Ranking seven arrangements of two electrons on three charges 5/4 at R = 1.25 bohr

Two electrons (three for doublets and quartets) move in the continuum around fixed charges Z = 5/4, 5/4 and 5/4. In atomic units Ĥ is the sum of h = −∇²/2 − ΣZ/r for each electron and the Coulomb energies among the electrons and among the centres. With R = 1.25, the shapes are:
(a) X(1), X(2) and X(3) lie on a line in that order, with spacing R (D∞h)
(b) X(1), X(2) and X(3) lie on a line in that order, with spacings R and 5R/4 (C∞v)
(c) X(1), X(2) and X(3) lie on a line in that order, with spacings R and 3R/2 (C∞v)
(d) X(1), X(2) and X(3) lie on a line in that order, with spacings R and 2R (C∞v)
(e) X(1) and X(3) are each a distance R from X(2), at an angle of 90° (C2v, in the yz plane)
(f) X(1) and X(3) are each a distance R from X(2), at an angle of 120° (C2v, in the yz plane)
(g) X(1), X(2) and X(3) form an equilateral triangle of side R (D3h)
How are their lowest singlets, triplets, doublets and quartets ordered?

Bounds are rounded outwards (lower ones down, upper ones up). Widths come from the printed bounds.

Each shape's own Coulomb energy, and certified bounds on its lowest one-electron levels, are:

shape | centres' energy | lower bounds on the levels of h
(a) | 2·(25/16)/1.25 + (25/16)/2.5 = 3.125 | 1σg −2.7506, 1σu −1.9731, 1πu −1.2660
(b) | (25/16)/1.25 + (25/16)/1.5625 + (25/16)/2.8125 ≈ 2.806 | 1σ −2.5872, 2σ −1.9048, 3σ −1.2509
(c) | (25/16)/1.25 + (25/16)/1.875 + (25/16)/3.125 ≈ 2.583 | 1σ −2.4751, 2σ −1.8261, 3σ −1.2739
(d) | (25/16)/1.25 + (25/16)/2.5 + (25/16)/3.75 ≈ 2.292 | 1σ −2.3406, 2σ −1.6601, 3σ −1.2887
(e) | 2·(25/16)/1.25 + (25/16)/1.768 ≈ 3.384 | 1a₁ −2.9181, 1b₂ −1.9053, 2a₁ −1.6062
(f) | 2·(25/16)/1.25 + (25/16)/2.165 ≈ 3.222 | 1a₁ −2.8179, 1b₂ −1.9530, 2a₁ −1.4603
(g) | 3·(25/16)/1.25 = 3.75 | 1a₁′ −3.1139, 1e′ −1.7909, 1a₂″ −1.3893

The electrons' repulsion is positive, so filling those levels gives a lower bound, called bare. Bazley's bound restores part of the repulsion, by the Cauchy–Schwarz inequality 1/r₁₂ ≥ (Q r₁₂ Q)⁻¹ on a set Q of orbital pairs. Correlated Gaussians give the upper bound. If that lies below Bazley's bound ρ on the next level of the same symmetry (or a later one, if several are treated together), their residual, weighted by the inverse kinetic energy, gives a third lower bound (Temple and Lehmann). The lowest singlet has no node and so is totally symmetric, while for other spins the lower bounds are taken over every symmetry and Gaussians are tried in the likeliest. The leading configurations' weights are uncertified. Energies below include the centres' own, unrounded. Each enclosure's width is divided by the difference between the table's highest and lowest upper bounds, and braces group overlapping enclosures.

singlet | lowest found | bare | Bazley | best enclosure | width
(a) | ¹Σg⁺ (1σg)² 95% | −2.377 | −1.580 | [−1.55085611, −1.55085396] | 0.0054%
(b) | ¹Σ⁺ (1σ)² 93% | −2.369 | −1.611 | [−1.5835173, −1.5834857] | 0.080%
(c) | ¹Σ⁺ (1σ)² 90% | −2.367 | −1.617 | [−1.5899769, −1.5899383] | 0.097%
(d) | ¹Σ⁺ (1σ)² 88% | −2.390 | −1.622 | [−1.5905768, −1.5905296] | 0.12%
(e) | ¹A₁ (1a₁)² 96% | −2.453 | −1.618 | [−1.58430818, −1.58430287] | 0.013%
(f) | ¹A₁ (1a₁)² 95% | −2.415 | −1.602 | [−1.56907966, −1.56907489] | 0.012%
(g) | ¹A₁′ (1a₁′)² 97% | −2.478 | −1.591 | [−1.55399361, −1.55399155] | 0.0052%

So (d) < (c) < (e) < (b) < (f) < (g) < (a), with (d) the lowest of these by at least 0.0005527. Of 21 comparisons with the upper bounds, the bare bounds settle 0, Bazley's 4 and the best 21. Without the centres' energy the order is (g) < (e) < (f) < (a) < (b) < (c) < (d).

triplet | lowest found | bare | Bazley | best enclosure | width
(a) | ³Σu⁺ 1σg 1σu 98% | −1.599 | −1.087 | [−1.08170470, −1.08170245] | 0.00029%
(b) | ³Σ⁺ 1σ 2σ 98% | −1.687 | −1.213 | [−1.2070236, −1.2069958] | 0.0036%
(c) | ³Σ⁺ 1σ 2σ 98% | −1.718 | −1.281 | [−1.2748191, −1.2747896] | 0.0038%
(d) | ³Σ⁺ 1σ 2σ 96% | −1.710 | −1.340 | [−1.3358984, −1.3358714] | 0.0035%
(e) | ³B₂ 1a₁ 1b₂ 98% | −1.440 | −0.886 | [−0.87668735, −0.87667800] | 0.0012%
(f) | ³B₂ 1a₁ 1b₂ 98% | −1.550 | −1.019 | [−1.00942039, −1.00941271] | 0.00099%
(g) | ³E′ 1a₁′ 1e′ 98% | −1.155 | −0.571 | [−0.5618957, −0.5618428] | 0.0068%

So (d) < (c) < (b) < (a) < (f) < (e) < (g), with (d) the lowest of these by at least 0.0610523. Of 21 comparisons with the upper bounds, the bare bounds settle 3, Bazley's 21 and the best 21. Without the centres' energy the order is (g) < (e) < (f) < (a) < (b) < (c) < (d).

doublet | lowest found | bare | Bazley | best enclosure | width
(a) | ²Σu⁺ | −4.350 | −2.432 | [−2.39129, −2.38261] | 2.4%
(b) | ²Σ⁺ | −4.274 | −2.479 | [−2.44075, −2.43219] | 2.4%
(c) | ²Σ⁺ | −4.193 | −2.503 | [−2.46516, −2.45810] | 1.9%
(d) | ²Σ⁺ | −4.050 | −2.531 | [−2.49151, −2.48755] | 1.1%
(e) | ²B₂ | −4.358 | −2.347 | [−2.3099, −2.2883] | 5.9%
(f) | ²B₂ | −4.368 | −2.407 | [−2.3655, −2.3516] | 3.8%
(g) | ²E′ | −4.269 | −2.181 | [−2.1481, −2.1245] | 6.5%

So (d) < (c) < (b) < (a) < (f) < (e) < (g), with (d) the lowest of these by at least 0.02239. Of 21 comparisons with the upper bounds, the bare bounds settle 0, Bazley's 18 and the best 21. Without the centres' energy the order is (g) < (e) < (f) < (a) < (b) < (c) < (d).

quartet | lowest found | bare | Bazley | best enclosure | width
(a) | ⁴Πg | −2.865 | −1.491 | [−1.491, −1.4806] | 1.9%
(b) | ⁴Σ⁺ | −2.938 | −1.633 | [−1.633, −1.6201] | 2.4%
(c) | ⁴Σ⁺ | −2.992 | −1.727 | [−1.727, −1.7121] | 2.7%
(d) | ⁴Σ⁺ | −2.998 | −1.834 | [−1.834, −1.8194] | 2.7%
(e) | ⁴B₂ | −3.046 | −1.484 | [−1.484, −1.4634] | 3.8%
(f) | ⁴B₂ | −3.010 | −1.530 | [−1.530, −1.5120] | 3.3%
(g) | ⁴A₂′ | −2.946 | −1.291 | [−1.27372, −1.27110] | 0.48%

So (d) < (c) < (b) < (f) < {(a), (e)} < (g), with (d) the lowest of these by at least 0.0924. Of 21 comparisons with the upper bounds, the bare bounds settle 0, Bazley's 20 and the best 20. Without the centres' energy the order is (g) < (e) < (f) < (a) < (b) < (c) < (d).